Ground-space overlaps and the gap of a 4-state chain with a matrix-product ground state

On an infinite chain with the states |0⟩, |1⟩, |2⟩, |3⟩, Ω has amplitudes ⋯A(s₁)A(s₂)⋯, where
A(0) = [[1,0], [−1,1]]
A(1) = [[1,1], [0,1]]
A(2) = [[1,1], [1,1]]
A(3) = [[0,1], [−1,1]]
In H = Σhᵢ, each h projects 2 adjacent sites on the kernel of their density matrix in Ω. Bound the bulk gap Δ.

All bounds are rounded outwards (lower ones down, upper ones up). Percentages come from the printed bounds.

The entries of A(s₁)A(s₂) give the 2-site states that occur in Ω:
(1,1): |00⟩ + |01⟩ + |02⟩ + |11⟩ + 2|12⟩ − |13⟩ + |21⟩ + 2|22⟩ − |23⟩ − |30⟩ + |32⟩ − |33⟩
(1,2): |01⟩ + |02⟩ + |03⟩ + |10⟩ + 2|11⟩ + 2|12⟩ + 2|13⟩ + |20⟩ + 2|21⟩ + 2|22⟩ + 2|23⟩ + |30⟩ + |31⟩ + |32⟩ + |33⟩
(2,1): −2|00⟩ − |01⟩ − |03⟩ − |10⟩ + |12⟩ − |13⟩ + |21⟩ + 2|22⟩ − |23⟩ − 2|30⟩ − |31⟩ − |33⟩
(2,2): |00⟩ + |10⟩ + |11⟩ + |12⟩ + |13⟩ + |20⟩ + 2|21⟩ + 2|22⟩ + 2|23⟩ + |30⟩
They span 4 of 16 dimensions. Products of length 1 span all 2×2 matrices and 2 sites have exactly 4 zero-energy states. So on any longer stretch those differ only by their end indices, and Ω is the infinite chain's only one.

Lower bounds. Let εₘ be the least nonzero level of m consecutive terms with open ends. Terms more than 1 apart commute, so their products are ≥ 0, and ‖h‖ ≤ 1. Squaring the block and adding its translates, as Knabe did, then gives Δ ≥ (mεₘ − 1)/(m − 1), which no length below makes positive. A semidefinite program also finds a γ for which H² − γH splits into positive m-term pieces and positive distant products, so Δ ≥ γ.
m | largest matrix | εₘ ≥ | unknowns in the program | γ | seconds
2 | 64 | 0.0947 | 78 | fails (≈ −0.15) | 0.04
3 | 256 | 0.0715 | 1830 | 0.0334 | 5
4 | 1024 | 0.0572 | – | not run | 1

The transfer map E(X) = ΣA(s)XA(s)ᵀ is [[3,2,2,3], [0,3,0,3], [0,0,3,3], [3,−1,−1,4]] on X₁₁,X₁₂,X₂₁,X₂₂. From (x − 3)(x − 7)(x² − 3x + 9) = 0 its top eigenvalue is λ = 7, with left eigenvector L = [[6,1], [1,8]] and right R = [[6,3], [3,4]]. The next in modulus is 3, so the correlation length is 1.18.

Inner products of n-site ground states are entries of Eⁿ:
E²: [[18,9,9,33], [9,6,−3,21], [9,−3,6,21], [21,−1,−1,19]]
E³: [[153,30,30,240], [90,15,−12,120], [90,−12,15,120], [120,20,20,133]]
E⁴: [[1179,156,156,1599], [630,105,24,759], [630,24,105,759], [759,167,167,1012]]
E⁵: [[8334,1227,1227,10869], [4167,816,573,5313], [4167,573,816,5313], [5313,1007,1007,7327]]
They fix δ = ‖G_XY G_YZ − G_XYZ‖, where G projects on the zero-energy states of adjacent stretches X, Y, Z. Following Fannes, Nachtergaele and Werner, cover the chain by blocks XY of m terms, s = |X| = |Z| sites apart. Each is at least εₘ(1 − G), and those projectors add up to an operator with gap at least 1 − 2δ. Averaging over the s placements gives Δ ≥ (s/m)εₘ(1 − 2δ):
2+1+2 sites: δ ≤ 0.896, no bound
2+2+2 sites: δ ≤ 0.503, no bound
3+2+3 sites: δ ≤ 0.499, Δ ≥ (3/4)·0.0572·0.002 ≥ 0.0000858
Nachtergaele's martingale method instead sorts an excitation by the leftmost site Z at which it leaves the ground space. If YZ has n sites and m terms, X is infinite and δ√n < 1, then Δ ≥ εₘ(1 − δ√n)²/m:
∞+2+1 sites: δ ≤ 0.471, δ√3 ≤ 0.816, Δ ≥ 0.0947·0.184²/2 ≥ 0.00160
∞+3+1 sites: δ ≤ 0.188, δ√4 ≤ 0.376, Δ ≥ 0.0715·0.624²/3 ≥ 0.00928
∞+4+1 sites: δ ≤ 0.088, δ√5 ≤ 0.197, Δ ≥ 0.0572·0.803²/4 ≥ 0.00922

One site has density matrix [[62,63,45,48], [63,142,175,52], [45,175,256,31], [48,52,31,58]]/518. A single mode Σₓe^(ikx)(Oₓ − ⟨O⟩)Ω is orthogonal to Ω, so Δ is at most its energy f/S, where f and S are the Fourier sums over all x of ⟨O₀†HOₓ⟩ and of the connected Cₓ = ⟨O₀†Oₓ⟩. Cₓ and S come from unrounded values. The 9 best distinct bounds from the |s⟩⟨t|, with k the best multiple of π/2 or π/3 for each O:
O | ⟨O⟩ | C₀, C₁, C₂ | f | k | S | Δ ≤
|0⟩⟨0| | 31/259 | 0.105, 0.0259, 0.00514 | 0.096556 − 0.016019 cos k | 0 | 0.15823 | 0.509
|0⟩⟨3| | 24/259 | 0.103, 0.0132, 34/9583 | 0.118 − 0.0231 cos k | 0 | 0.136 | 0.698
|2⟩⟨0| | 45/518 | 0.112, 0.00597, 0.00234 | 0.120 + 0.0159 cos k | 0 | 0.142 | 0.958
|2⟩⟨1| | 25/74 | 0.160, 0.0318, 0.00607 | 0.202 + 0.0369 cos k | 0 | 0.234 | 1.03
|2⟩⟨2| | 128/259 | 0.250, 0.0382, 0.0281 | 0.300 + 0.0319 cos k | 0 | 0.382 | 0.869
|2⟩⟨3| | 31/518 | 0.108, 0.00607, 0.00631 | 0.1110 + 0.002891 cos k | 0 | 0.1607 | 0.709
|3⟩⟨0| | 24/259 | 0.111, 0.0132, 34/9583 | 0.15005 − 0.0078779 cos k | 0 | 0.14330 | 0.993
|3⟩⟨2| | 31/518 | 0.491, 0.00607, 0.00631 | 0.538 − 0.0777 cos k | 0 | 0.543 | 0.848
|3⟩⟨3| | 29/259 | 0.0994, 86/9583, 0.00204 | 788203/6298362 − (51382/3149181) cos k | 0 | 293914/2481997 | 0.920
Optimizing a plane wave of one tensor that replaces the A's on 1, 2, 3, 4 sites (12, 48, 192, 768 parameters, 4 s) gives Δ ≤ 0.0525, 0.0494, 0.0490, 0.0489 at k = 0.

So 0.0334 ≤ Δ ≤ 0.0489, a width of 32% of the upper bound. Overlapping blocks reach 0.18% of the upper bound, and the martingale method 19%.